Proving the ground-state spin of a ligand-centred triangle of ions of spin 1, 1/2 and 1/2, with an extra electron as the crystal field varies

The cluster has six orbitals and nine electrons, with model parameters in eV:
- ion A: orbitals d₁ and d₂ at ε = −9; U = 8, J = 1
- ions B and C: orbital d₁ at ε = −3; U = 8
- ligand L: orbitals x and y at ε = 0; no interaction
Each atom has Σ εᵢnᵢ + U Σ nᵢ↑nᵢ↓, plus Kanamori's (U − 5J/2)nᵢnⱼ − 2J Sᵢ·Sⱼ + J(c†ᵢ↑c†ᵢ↓cⱼ↓cⱼ↑ + h.c.) for each pair of its orbitals. The hopping −t Σσ (c†ᵢσ cⱼσ + h.c.) has t = 1.5 for A(d₁)–L(x); t = −0.75 for B(d₁)–L(x) and C(d₁)–L(x); t = 1.3 for B(d₁)–L(y); t = −1.3 for C(d₁)–L(y).

Let H(λ) be this Hamiltonian with λ eV added to the level of A(d₂). E(S) is the finite model's lowest energy with nine electrons and total spin S. Which spin is lowest at each point of 2 ≤ λ ≤ 5?

Lower bounds are rounded down, intervals where the spin is proved are rounded inwards, and those that contain a crossing outwards. Percentages come from the printed intervals.

Values on a grid prove nothing in between, but each E is a minimum of functions linear in λ, and so is concave. It therefore lies above the chord through any two lower bounds, between their points, and below the straight line ⟨H(λ)⟩ of any one trial state, whose slope is that state's occupation of the raised orbitals. The lower bounds below come from verified Cholesky factorizations (the numbers of multiplets are 70 for S = 1/2 and 20 for S = 3/2; 0.08 s in all), and the lines from the lowest state at each point, rounded upwards.

λ | E(1/2) ≥ | line above E(1/2) | E(3/2) ≥ | line above E(3/2)
2 | −13.1008 | −15.1007 + 1.0001λ | −13.2057 | −15.2056 + 1.0001λ
3 | −12.1008 | −15.1007 + 1.0001λ | −12.2057 | −15.2056 + 1.0001λ
3.3 | −11.8008 | −15.1007 + 1.0001λ | −11.9057 | −15.2056 + 1.0001λ
3.45 | −11.7565 | −11.9248 + 0.0489λ | −11.7557 | −15.2056 + 1.0001λ
5 | −11.7062 | −11.8143 + 0.0217λ | −10.2057 | −15.2056 + 1.0001λ

The lines above E(1/2) from λ = 3.45 and 5 meet at λ ≈ 4.0625, at a height of −11.7261. The rival chord, under E(3/2), is at −11.1432 there and clears both ends too, so S = 1/2 on that whole interval. Between λ = 3.3 and 3.45, the chord under E(1/2) minus the line −15.2056 + 1.0001λ above E(3/2) goes from 0.10447 to −0.001245, which gives S = 3/2 from 3.3 up to 3.4482. Between λ = 5 and 3.45, the chord under E(3/2) minus the line −11.8143 + 0.0217λ above E(1/2) goes from 1.5001 to −0.016265, which gives S = 1/2 from 5 down to 3.467. The points were chosen one at a time, each near the middle of a long stretch that was still open. Using every interval's chords and the lines from its two ends, they decide this much:

point added | proved | share of the range left open
2 and 5 | S = 3/2 on (2, 2.19); S = 1/2 on (3.47, 5) | 43%
3 | S = 3/2 on (2, 3.13); S = 1/2 on (3.47, 5) | 11%
3.3 | S = 3/2 on (2, 3.41); S = 1/2 on (3.47, 5) | 2.0%
3.45 | S = 3/2 on (2, 3.4482); S = 1/2 on (3.4496, 5) | 0.047%

The quartet and the doublet cross somewhere in 3.4482 ≤ λ ≤ 3.4496. At λ = 3.45 their lines' slopes are 1.0001 and 0.0489, so raising λ favours the doublet.